Moments of a positive wave function for a sextic potential in three dimensions

(a) A particle in three dimensions has H = −∇² + V with V = 4r⁶ + 2r⁴ − 10r² (ħ²/2m = 1). E₀ is its lowest energy with angular momentum ℓ = 2. Enclose E₀ by the method of Handy and Bessis, with no trial state.
(b) As in (a), with V = 4r⁶ + 4r⁴ − 10r².
(c) As in (a), with V = 4r⁶ + 8r⁴ − 10r².

Bounds are rounded outwards (lower ones down, upper ones up). Gaps and percentages come from the rounded numbers as printed.

(a) Writing ψ = r²Yf(r), with Y a spherical harmonic, makes f a radial function in 7 dimensions, with ∇²f = f″ + 6f′/r and weight r⁶.

The lowest eigenfunction f is positive, so μₙ = (r²ⁿ e^(−r⁴/2 − r²/4), f) are moments of a positive measure; set μ₀ = 1. Moving H onto the test function gives Eμₙ = (H(r²ⁿ e^(−r⁴/2 − r²/4)), f), which fixes each next moment.

Eμ₀ = 7μ₀/2 + 31μ₁/4 gives μ₁ = (4E − 14)/31. Now μ₁ ≥ 0, that is E ≥ 3.5.

Eμ₁ = −14μ₀ + 11μ₁/2 + 63μ₂/4 gives μ₂ = (16E² − 144E + 2044)/1953. By Cauchy–Schwarz, μ₀μ₂ − μ₁² ≥ 0, that is −64E² + 324E + 6377 ≥ 0. Its real zeros are near −7.77 and 12.829. It is negative for E ≥ 12.9, so E₀ < 12.9.

Eμ₂ = −36μ₁ + 15μ₂/2 + 95μ₃/4 gives μ₃ = (64E³ − 1056E² + 48784E − 188328)/185535. By Cauchy–Schwarz, μ₁μ₃ − μ₂² ≥ 0, that is −256E⁴ + 3600E³ + 157540E² − 1080072E − 7212457 ≥ 0. Its real zeros are near −21.3, −4.31, 10.557 and 29.1. It is negative on [3.5, 10.5], so E₀ > 10.5.

So 10.50 ≤ E₀ ≤ 12.90, a gap of 15% of the height above the bottom of the well (16.3). Numerically (uncertified) E₀ ≈ 11.646. On the same scale the lower bounds 3.50 and 10.50 miss it by 50% and 7.0%, and the upper by 7.7%.

(b) The lowest eigenfunction f is positive, so μₙ = (r²ⁿ e^(−r⁴/2 − r²/2), f) are moments of a positive measure; set μ₀ = 1. Moving H onto the test function gives Eμₙ = (H(r²ⁿ e^(−r⁴/2 − r²/2)), f), which fixes each next moment.

Eμ₀ = 7μ₀ + 7μ₁ gives μ₁ = (E − 7)/7. Now μ₁ ≥ 0, that is E ≥ 7.

Eμ₁ = −14μ₀ + 11μ₁ + 15μ₂ gives μ₂ = (E² − 18E + 175)/105. By Cauchy–Schwarz, μ₀μ₂ − μ₁² ≥ 0, that is −4E² + 42E + 245 ≥ 0. Its real zeros are near −4.17 and 14.6740. It is negative for E ≥ 14.68, so E₀ < 14.68.

Eμ₂ = −36μ₁ + 15μ₂ + 23μ₃ gives μ₃ = (E³ − 33E² + 985E − 6405)/2415. By Cauchy–Schwarz, μ₁μ₃ − μ₂² ≥ 0, that is −4E⁴ + 114E³ + 1369E² − 27300E − 15925 ≥ 0. Its real zeros are near −16.5, −0.568, 13.1044 and 32.4. It is negative on [7, 13.1], so E₀ > 13.1.

So 13.10 ≤ E₀ ≤ 14.68, a gap of 9.0% of the height above the bottom of the well (17.5). Numerically (uncertified) E₀ ≈ 13.784. On the same scale the lower bounds 7.00 and 13.10 miss it by 39% and 3.9%, and the upper by 5.1%.

(c) The lowest eigenfunction f is positive, so μₙ = (r²ⁿ e^(−r⁴/2 − r²), f) are moments of a positive measure; set μ₀ = 1. Moving H onto the test function gives Eμₙ = (H(r²ⁿ e^(−r⁴/2 − r²)), f), which fixes each next moment.

Eμ₀ = 14μ₀ + 4μ₁ gives μ₁ = (E − 14)/4. Now μ₁ ≥ 0, that is E ≥ 14.

Eμ₁ = −14μ₀ + 22μ₁ + 12μ₂ gives μ₂ = (E² − 36E + 364)/48. By Cauchy–Schwarz, μ₀μ₂ − μ₁² ≥ 0, that is −E² + 24E − 112 ≥ 0. Its real zeros are near 6.34 and 17.6569. It is negative for E ≥ 17.66, so E₀ < 17.66.

Eμ₂ = −36μ₁ + 30μ₂ + 20μ₃ gives μ₃ = (E³ − 66E² + 1876E − 16968)/960. By Cauchy–Schwarz, μ₁μ₃ − μ₂² ≥ 0, that is −E⁴ + 60E³ − 860E² + 672E + 25088 ≥ 0. Its real zeros are near −4.40, 8.59, 17.1976 and 38.6. It is negative on [14, 17.19], so E₀ > 17.19.

So 17.19 ≤ E₀ ≤ 17.66, a gap of 2.4% of the height above the bottom of the well (19.9). Numerically (uncertified) E₀ ≈ 17.350. On the same scale the lower bounds 14.00 and 17.19 miss it by 17% and 0.80%, and the upper by 1.6%.